H₄³⁺ as an irregular cluster: a lower bound from the local energy of a combination of Slater functions

An electron moves around these fixed nuclei, with positions (x, y, z) in bohr:
  1: charge 1 at (−0.3, −0.4, −1.3)
  2: charge 1 at (4.3, −1.1, 0.5)
  3: charge 1 at (−0.2, 2.8, 0.2)
  4: charge 1 at (−3.9, −1.3, 0.6)
E is the ground-state energy. In atomic units, without the constant repulsion between the nuclei, H = −∇²/2 + V, where V is the sum over the nuclei of −(charge)/(distance from the nucleus). Write Δ for ∇².
A variational calculation with many Gaussians gives E ≈ −1.2617 (computed). The task is to prove a lower bound without a basis set.

Terms that are alike share a coefficient, and are written as sums:
  Σ is over all the nuclei
  Σ_A is over nucleus 1
  Σ_B is over nucleus 2
  Σ_C is over nucleus 3
  Σ_D is over nucleus 4
  Σ_K is over the pair (1, 3), 3.5 apart
  Σ_L is over the pair (1, 4), 4.2 apart
  Σ_M is over the pair (1, 2), 5.0 apart
  Σ_N is over the pair (3, 4), 5.5 apart
  Σ_O is over the pair (2, 3), 6.0 apart
  Σ_T is over the triple (1, 3, 4)
  Σ_U is over the triple (1, 2, 3)
Inside a sum, a, b and d are the electron's distances from the first, second and third nucleus. So |∇a| = 1 and Δa = 2/a, and c = ∇a·∇b is the cosine of the angle between the directions to the two nuclei. Also r² = x² + y² + z².

For a positive function P, which may have cusps but no kink across a surface, the local energy of φ = P is
  W = Hφ/φ = V − ΔP/(2P).
For any state ψ, integration by parts gives ⟨ψ|H − W|ψ⟩ = ∫|∇ψ − ψ∇φ/φ|²/2 ≥ 0, so E ≥ inf W (Barta's inequality). If P is a linear combination of fixed functions, W ≥ a given bound is one linear constraint on the coefficients for each point, so the best bound comes from linear programs, and needs no integrals. Only a few constraints are active. Adding a multiple of f to P changes W at the rate ((V − W)f − Δf/2)/P. The sum of these rates, weighted by the active constraints' Lagrange multipliers, is the rate at which the best bound starts to change, so it gives the coefficient's sign. The exception is an f that outgrows P far away, as a negative coefficient would then make P negative. Limits are for ε → 0⁺. Where W diverges, the constraint is that its leading coefficient is not negative, and the rates are those of that coefficient. The rates use the printed coefficients. Multipliers and optimized values are only computed. The multipliers add up to 1, apart from those where W diverges, and negligible ones are left out. “Proved” means that P > 0 and W ≥ the bound were verified for all configurations by interval arithmetic on boxes, with 1/r as a coordinate far away, and with each pole bounded through its coefficient. Proved bounds are rounded down, and the gaps and their percentages come from the bounds and E as printed.

Far away, W tends to −k²/2 if P falls off as exp(−kr), so the bound can only approach E if k ≤ √(−2E) ≈ 1.59. Start with equal orbitals on all the nuclei, P = Σ(exp(−1.5a)). At a nucleus, W has a pole with coefficient 1.5/P minus the charge. For one nucleus of each kind:
  nucleus 1: P ≈ 1.007, coefficient 0.490
  nucleus 2: P ≈ 1.001, coefficient 0.499
  nucleus 3: P ≈ 1.005, coefficient 0.493
  nucleus 4: P ≈ 1.002, coefficient 0.497
No pole is negative, and E ≥ −1.84 is proved, which leaves a gap of 0.58 to the computed E. W is lowest at (−1.7, 0.6, 0.3), 2.3 from nucleus 1, which is constraint (1).

Each new term comes from a scan of simple ones, with exponents and constants sized from the variational calculation. Every candidate in turn is added, with all the coefficients roughly optimized, and is set aside if that fails or makes them very large. One of the rest is picked by how close its bound comes to the computed E, with a penalty for a long formula. The other candidates shown are sampled afterwards, favouring those that gain, but leaving out any that beat it or nearly tie. Pairs of the candidates shown are tried too, though some may be skipped. A pair is kept only if it looks clearly better than those tried that include the term picked and have no tiny coefficient. The search also tries dropping a term that it added earlier. These tries are reported only when they are adopted.

Round 1. About 180 candidates are tried for a term βf, including these:
  f = Σ_N(a² exp(−1.5b)), Δf = Σ_N((6 − 3a²/b + 2.25a² − 6ac) exp(−1.5b)). It outgrows P far away, so β ≥ 0.
  f = Σ_N(exp(−1.5b)/(1 + a)), Δf = Σ_N((−3/(b(1 + a)) + 2.25/(1 + a) − 2/(a(1 + a)²) + 3c/(1 + a)² + 2/(1 + a)³) exp(−1.5b)).
  f = Σ_T((a + b + d) exp(−0.5a − 0.5b − 0.5d)). It outgrows P far away, so β ≥ 0.
  f = Σ_K((a + b)² exp(−0.75a − 0.75b)), Δf = Σ_K((4(a + b)/a − 1.5(a + b)²/a + 4(a + b)/b − 1.5(a + b)²/b + 4(1 + c) − 6(1 + c)(a + b) + 1.125(1 + c)(a + b)²) exp(−0.75a − 0.75b)). It outgrows P far away, so β ≥ 0.
With all the coefficients optimized again:
  f | rate at (1) | best β | bound
  Σ_N(a² exp(−1.5b)) | −2.3 | no gain (meaning under about 1% of what is left to gain)
  Σ_N(exp(−1.5b)/(1 + a)) | 0.020 | no gain
  Σ_T((a + b + d) exp(−0.5a − 0.5b − 0.5d)) | 2.3 | 4.5 | −1.59
  Σ_K((a + b)² exp(−0.75a − 0.75b)) | 7.5 | 0.29 | −1.56
Keep Σ_K((a + b)² exp(−0.75a − 0.75b)), so that P = Σ(exp(−1.5a)) + β Σ_K((a + b)² exp(−0.75a − 0.75b)).
With β = 0.3, E ≥ −1.56 is proved, which leaves a gap of 0.30.
At the optimum, the active constraint is:
  (1) (−0.3, 0.49, −0.79), 1.0 from nucleus 1: multiplier 1

Round 2. About 180 candidates are tried for a term γf, including these:
  f = Σ_K((a² − b²) exp(−2a)), Δf = Σ_K((−12a + 4b²/a + 4a² − 4b² + 8bc) exp(−2a)).
  f = Σ_A(a² exp(−1.5a)), Δf = Σ_A((6 − 9a + 2.25a²) exp(−1.5a)).
  f = Σ_O(ab exp(−a − b)), Δf = Σ_O((2a/b + 2b/a − 4a − 4b + 2c + 2ab − 2ac − 2bc + 2abc) exp(−a − b)).
  f = Σ_T(exp(−0.5a − 0.5b − 0.5d)).
  f = Σ_M(exp(−0.3a − 1.2b)), Δf = Σ_M((−0.6/a − 2.4/b + 0.09(17 + 8c)) exp(−0.3a − 1.2b)).
  f = exp(−2√(5 + r²)), Δf = (4r²/(5 + r²) + 2r²/((5 + r²)√(5 + r²)) − 6/√(5 + r²)) exp(−2√(5 + r²)).
  f = Σ_D(exp(−2a)), Δf = Σ_D((4 − 4/a) exp(−2a)).
With all the coefficients optimized again:
  f | rate at (1) | best γ | bound
  Σ_K((a² − b²) exp(−2a)) | 4.0 | 0.014 | −1.521
  Σ_A(a² exp(−1.5a)) | 0.072 | 0.18 | −1.544
  Σ_O(ab exp(−a − b)) | −0.0024 | no gain
  Σ_T(exp(−0.5a − 0.5b − 0.5d)) | 0.018 | 7.2 | −1.492
  Σ_M(exp(−0.3a − 1.2b)) | −0.0019 | no gain
  exp(−2√(5 + r²)) | 0.0089 | 3.8 | −1.543
  Σ_D(exp(−2a)) | −0.00071 | no gain
Keep Σ_T(exp(−0.5a − 0.5b − 0.5d)), so that P = Σ(exp(−1.5a)) + β Σ_K((a + b)² exp(−0.75a − 0.75b)) + γ Σ_T(exp(−0.5a − 0.5b − 0.5d)).
With γ = 7 and β = 0.28, E ≥ −1.5 is proved, which leaves a gap of 0.24.
At the optimum, the active constraints are:
  (1) (2.58, −1.07, −0.05), 1.8 from nucleus 2: multiplier 0.66
  (2) (−0.1, 0.25, −0.99), 0.75 from nucleus 1: multiplier 0.34

Round 3. So far k = 1.5. Try other values in P = Σ(exp(−ka)) + β Σ_K((a + b)² exp(−0.5ka − 0.5kb)) + γ Σ_T(exp(−ka/3 − kb/3 − kd/3)), with k/3 rounded up to two digits, optimizing the coefficients for each:
  k = 1.1: −1.450
  k = 1.2: −1.423
  k = 1.3: −1.437
  k = 1.4: −1.458
  k = 1.5: −1.492
Keep k = 1.2, so that P = Σ(exp(−1.2a)) + β Σ_K((a + b)² exp(−0.6a − 0.6b)) + γ Σ_T(exp(−0.4a − 0.4b − 0.4d)).
With γ = 5 and β = 0.017, E ≥ −1.424 is proved, which leaves a gap of 0.16.
At the optimum, the active constraints are:
  (1) (0.13, 0.25, −0.89), 0.88 from nucleus 1: multiplier 0.66
  (2) (1.9, −0.4, −0.2), 2.5 from nucleus 1: multiplier 0.34

Round 4. About 180 candidates are tried for a term δf, including these:
  f = z exp(−2√(5 + r²)), Δf = (4r²z/(5 + r²) + 2r²z/((5 + r²)√(5 + r²)) − 10z/√(5 + r²)) exp(−2√(5 + r²)).
  f = Σ_O(exp(−1.2a − 0.6b)), Δf = Σ_O((−2.4/a − 1.2/b + 1.8 + 1.44c) exp(−1.2a − 0.6b)).
  f = Σ_A(exp(−2a)), Δf = Σ_A((4 − 4/a) exp(−2a)).
  f = Σ_K(exp(−1.2a − 0.6b)), Δf = Σ_K((−2.4/a − 1.2/b + 1.8 + 1.44c) exp(−1.2a − 0.6b)).
  f = Σ_K((b − a) exp(−1.2b)), Δf = Σ_K((−2/a + 2/b − 4.8 + 2.4a/b − 1.44a + 1.44b + 2.4c) exp(−1.2b)).
  f = Σ_M(exp(−1.2a)/(1 + b)), Δf = Σ_M((−2.4/(a(1 + b)) + 1.44/(1 + b) − 2/(b(1 + b)²) + 2.4c/(1 + b)² + 2/(1 + b)³) exp(−1.2a)).
With all the coefficients optimized again:
  f | rates at (1), (2) | weighted sum | best δ | bound
  z exp(−2√(5 + r²)) | −0.014, −0.0029 | −0.010 | −1.6 | −1.411
  Σ_O(exp(−1.2a − 0.6b)) | −0.00093, 0.012 | 0.0035 | 4.3 | −1.418
  Σ_A(exp(−2a)) | −0.067, −0.045 | −0.060 | no gain
  Σ_K(exp(−1.2a − 0.6b)) | 0.081, −0.012 | 0.049 | 2.2 | −1.384
  Σ_K((b − a) exp(−1.2b)) | 0.082, 0.033 | 0.065 | 0.052 | −1.419
  Σ_M(exp(−1.2a)/(1 + b)) | 0.023, 0.029 | 0.025 | 3.9 | −1.390
Keep Σ_K(exp(−1.2a − 0.6b)), so that P = Σ(exp(−1.2a)) + β Σ_K((a + b)² exp(−0.6a − 0.6b)) + γ Σ_T(exp(−0.4a − 0.4b − 0.4d)) + δ Σ_K(exp(−1.2a − 0.6b)).
With δ = 2, γ = 3 and β = 0.055, E ≥ −1.386 is proved, which leaves a gap of 0.12.
At the optimum, the active constraints are:
  (1) (0.8, −0.51, −0.56), 1.3 from nucleus 1: multiplier 0.65
  (2) (0, 1.9, −0.1), 0.97 from nucleus 3: multiplier 0.27
  (3) (−0.6, −0.9, −0.8), 0.77 from nucleus 1: multiplier 0.08

Round 5. About 180 candidates are tried for a term ηf, including these:
  f = Σ_M(exp(−1.2b)/(1 + a)), Δf = Σ_M((−2.4/(b(1 + a)) + 1.44/(1 + a) − 2/(a(1 + a)²) + 2.4c/(1 + a)² + 2/(1 + a)³) exp(−1.2b)).
  f = Σ_L(exp(−0.6a − 0.6b)), Δf = Σ_L((−1.2/a − 1.2/b + 0.72(1 + c)) exp(−0.6a − 0.6b)).
  f = Σ_K(exp(−0.6a − 0.6b)/(a + b)), Δf = Σ_K((−1.2/(a(a + b)) − 1.2/(b(a + b)) + 0.72(1 + c)/(a + b) − 2/(a(a + b)²) − 2/(b(a + b)²) + 2.4(1 + c)/(a + b)² + 4(1 + c)/(a + b)³) exp(−0.6a − 0.6b)).
  f = Σ_L(exp(−0.6a − 1.2b)), Δf = Σ_L((−1.2/a − 2.4/b + 1.8 + 1.44c) exp(−0.6a − 1.2b)).
  f = Σ_N(a² exp(−1.2b)), Δf = Σ_N((6 − 2.4a²/b + 1.44a² − 4.8ac) exp(−1.2b)).
  f = Σ_U(exp(−0.4a − 0.4b − 0.4d)).
  f = Σ_K(exp(−0.6a − 1.2b)), Δf = Σ_K((−1.2/a − 2.4/b + 1.8 + 1.44c) exp(−0.6a − 1.2b)).
With all the coefficients optimized again:
  f | rates at (1), (2), (3) | weighted sum | best η | bound
  Σ_M(exp(−1.2b)/(1 + a)) | 0.0014, −0.00084, −0.0016 | 0.00056 | no gain
  Σ_L(exp(−0.6a − 0.6b)) | −0.0083, −0.011, 0.019 | −0.0068 | no gain
  Σ_K(exp(−0.6a − 0.6b)/(a + b)) | −0.0031, 0.043, −0.0088 | 0.0089 | 0.35 | −1.382
  Σ_L(exp(−0.6a − 1.2b)) | −0.0024, −0.0010, 0.00064 | −0.0018 | −1.0 | −1.382
  Σ_N(a² exp(−1.2b)) | −0.061, −0.018, −0.37 | −0.074 | no gain
  Σ_U(exp(−0.4a − 0.4b − 0.4d)) | 0.027, 0.0090, −0.0096 | 0.019 | 1.8 | −1.357
  Σ_K(exp(−0.6a − 1.2b)) | −0.0058, 0.092, −0.0074 | 0.020 | 0.14 | −1.382
Keep Σ_U(exp(−0.4a − 0.4b − 0.4d)), so that P = Σ(exp(−1.2a)) + β Σ_K((a + b)² exp(−0.6a − 0.6b)) + γ Σ_T(exp(−0.4a − 0.4b − 0.4d)) + δ Σ_K(exp(−1.2a − 0.6b)) + η Σ_U(exp(−0.4a − 0.4b − 0.4d)).
With η = 2, δ = 0.5, γ = 3 and β = 0, E ≥ −1.359 is proved, which leaves a gap of 0.097.

Round 6. The term Σ_K((a + b)² exp(−0.6a − 0.6b)) now adds little, as the others alone can reach −1.357.
Drop it, so that P = Σ(exp(−1.2a)) + γ Σ_T(exp(−0.4a − 0.4b − 0.4d)) + δ Σ_K(exp(−1.2a − 0.6b)) + η Σ_U(exp(−0.4a − 0.4b − 0.4d)).
With η = 2, δ = 0.5 and γ = 3, E ≥ −1.359 is proved, which leaves a gap of 0.097.
At the optimum, the active constraints are:
  (1) (−0.17, −0.65, −0.34), 1.0 from nucleus 1: multiplier 0.993
  (2) (0.1, 1.5, −0.6), 1.6 from nucleus 3: multiplier 0.007

Round 7. About 180 candidates are tried for a term βf, including these:
  f = Σ_N(exp(−0.6a − 0.6b)), Δf = Σ_N((−1.2/a − 1.2/b + 0.72(1 + c)) exp(−0.6a − 0.6b)).
  f = Σ_M(exp(−1.2a − 0.6b)), Δf = Σ_M((−2.4/a − 1.2/b + 1.8 + 1.44c) exp(−1.2a − 0.6b)).
  f = Σ_C(exp(−1.2a)), Δf = Σ_C((1.44 − 2.4/a) exp(−1.2a)).
  f = x exp(−2√(5 + r²)), Δf = (4r²x/(5 + r²) + 2r²x/((5 + r²)√(5 + r²)) − 10x/√(5 + r²)) exp(−2√(5 + r²)).
  f = Σ_M((a − b) exp(−1.2a)), Δf = Σ_M((2/a − 2/b − 4.8 + 2.4b/a + 1.44a − 1.44b + 2.4c) exp(−1.2a)).
  f = Σ_L(exp(−1.2a)/(5 + b)), Δf = Σ_L((−2.4/(a(5 + b)) + 1.44/(5 + b) − 2/(b(5 + b)²) + 2.4c/(5 + b)² + 2/(5 + b)³) exp(−1.2a)).
With all the coefficients optimized again:
  f | rates at (1), (2) | weighted sum | best β | bound
  Σ_N(exp(−0.6a − 0.6b)) | −0.0093, 0.0020 | −0.0092 | −1.7 | −1.346
  Σ_M(exp(−1.2a − 0.6b)) | 0.010, −0.0052 | 0.0099 | 0.40 | −1.355
  Σ_C(exp(−1.2a)) | −0.023, −0.044 | −0.023 | −0.32 | −1.350
  x exp(−2√(5 + r²)) | −0.0044, 0.00080 | −0.0044 | −0.65 | −1.356
  Σ_M((a − b) exp(−1.2a)) | 0.32, 0.31 | 0.32 | 0.0078 | −1.355
  Σ_L(exp(−1.2a)/(5 + b)) | 0.0075, −0.0074 | 0.0074 | 4.3 | −1.339
Keep Σ_L(exp(−1.2a)/(5 + b)), so that P = Σ(exp(−1.2a)) + γ Σ_T(exp(−0.4a − 0.4b − 0.4d)) + δ Σ_K(exp(−1.2a − 0.6b)) + η Σ_U(exp(−0.4a − 0.4b − 0.4d)) + β Σ_L(exp(−1.2a)/(5 + b)).
With β = 4, η = 4, δ = 1.3 and γ = 3, E ≥ −1.34 is proved, which leaves a gap of 0.078.
At the optimum, the active constraints are:
  (1) (0, −1, −0.5), 1.0 from nucleus 1: multiplier 0.57
  (2) (−0.44, 2.05, −0.22), 0.89 from nucleus 3: multiplier 0.43

Round 8. About 180 candidates are tried for a term ζf, including these:
  f = Σ_K(exp(−0.24a − 0.96b)), Δf = Σ_K((−0.48/a − 1.92/b + 0.0576(17 + 8c)) exp(−0.24a − 0.96b)).
  f = Σ_L(exp(−0.6a − 0.6b)/(a + b)), Δf = Σ_L((−1.2/(a(a + b)) − 1.2/(b(a + b)) + 0.72(1 + c)/(a + b) − 2/(a(a + b)²) − 2/(b(a + b)²) + 2.4(1 + c)/(a + b)² + 4(1 + c)/(a + b)³) exp(−0.6a − 0.6b)).
  f = Σ_N(b² exp(−1.2a)), Δf = Σ_N((6 − 2.4b²/a + 1.44b² − 4.8bc) exp(−1.2a)). It outgrows P far away, so ζ ≥ 0.
  f = Σ_K(exp(−0.6a − 1.2b)).
  f = Σ_B(a² exp(−2a)), Δf = Σ_B((6 − 12a + 4a²) exp(−2a)).
  f = Σ_C(a² exp(−1.2a)), Δf = Σ_C((6 − 7.2a + 1.44a²) exp(−1.2a)). It outgrows P far away, so ζ ≥ 0.
With all the coefficients optimized again:
  f | rates at (1), (2) | weighted sum | best ζ | bound
  Σ_K(exp(−0.24a − 0.96b)) | −0.014, 0.13 | 0.048 | 0.40 | −1.328
  Σ_L(exp(−0.6a − 0.6b)/(a + b)) | −0.0011, −0.0021 | −0.0015 | no gain
  Σ_N(b² exp(−1.2a)) | −0.23, −4.8 | −2.2 | no gain
  Σ_K(exp(−0.6a − 1.2b)) | −0.0054, 0.088 | 0.035 | 0.74 | −1.326
  Σ_B(a² exp(−2a)) | −0.0050, −0.00086 | −0.0032 | −0.43 | −1.338
  Σ_C(a² exp(−1.2a)) | −0.076, −0.43 | −0.23 | no gain
Keep Σ_K(exp(−0.6a − 1.2b)), so that P = Σ(exp(−1.2a)) + γ Σ_T(exp(−0.4a − 0.4b − 0.4d)) + δ Σ_K(exp(−1.2a − 0.6b)) + η Σ_U(exp(−0.4a − 0.4b − 0.4d)) + β Σ_L(exp(−1.2a)/(5 + b)) + ζ Σ_K(exp(−0.6a − 1.2b)).
With ζ = 0.8, β = 10, η = 6, δ = 0.9 and γ = 3.3, E ≥ −1.327 is proved, which leaves a gap of 0.065.

In all, P = Σ(exp(−1.2a)) + 3.3 Σ_T(exp(−0.4a − 0.4b − 0.4d)) + 0.9 Σ_K(exp(−1.2a − 0.6b)) + 6 Σ_U(exp(−0.4a − 0.4b − 0.4d)) + 10 Σ_L(exp(−1.2a)/(5 + b)) + 0.8 Σ_K(exp(−0.6a − 1.2b))
gives E ≥ −1.327. The gap is 5.2% of the binding energy, −E.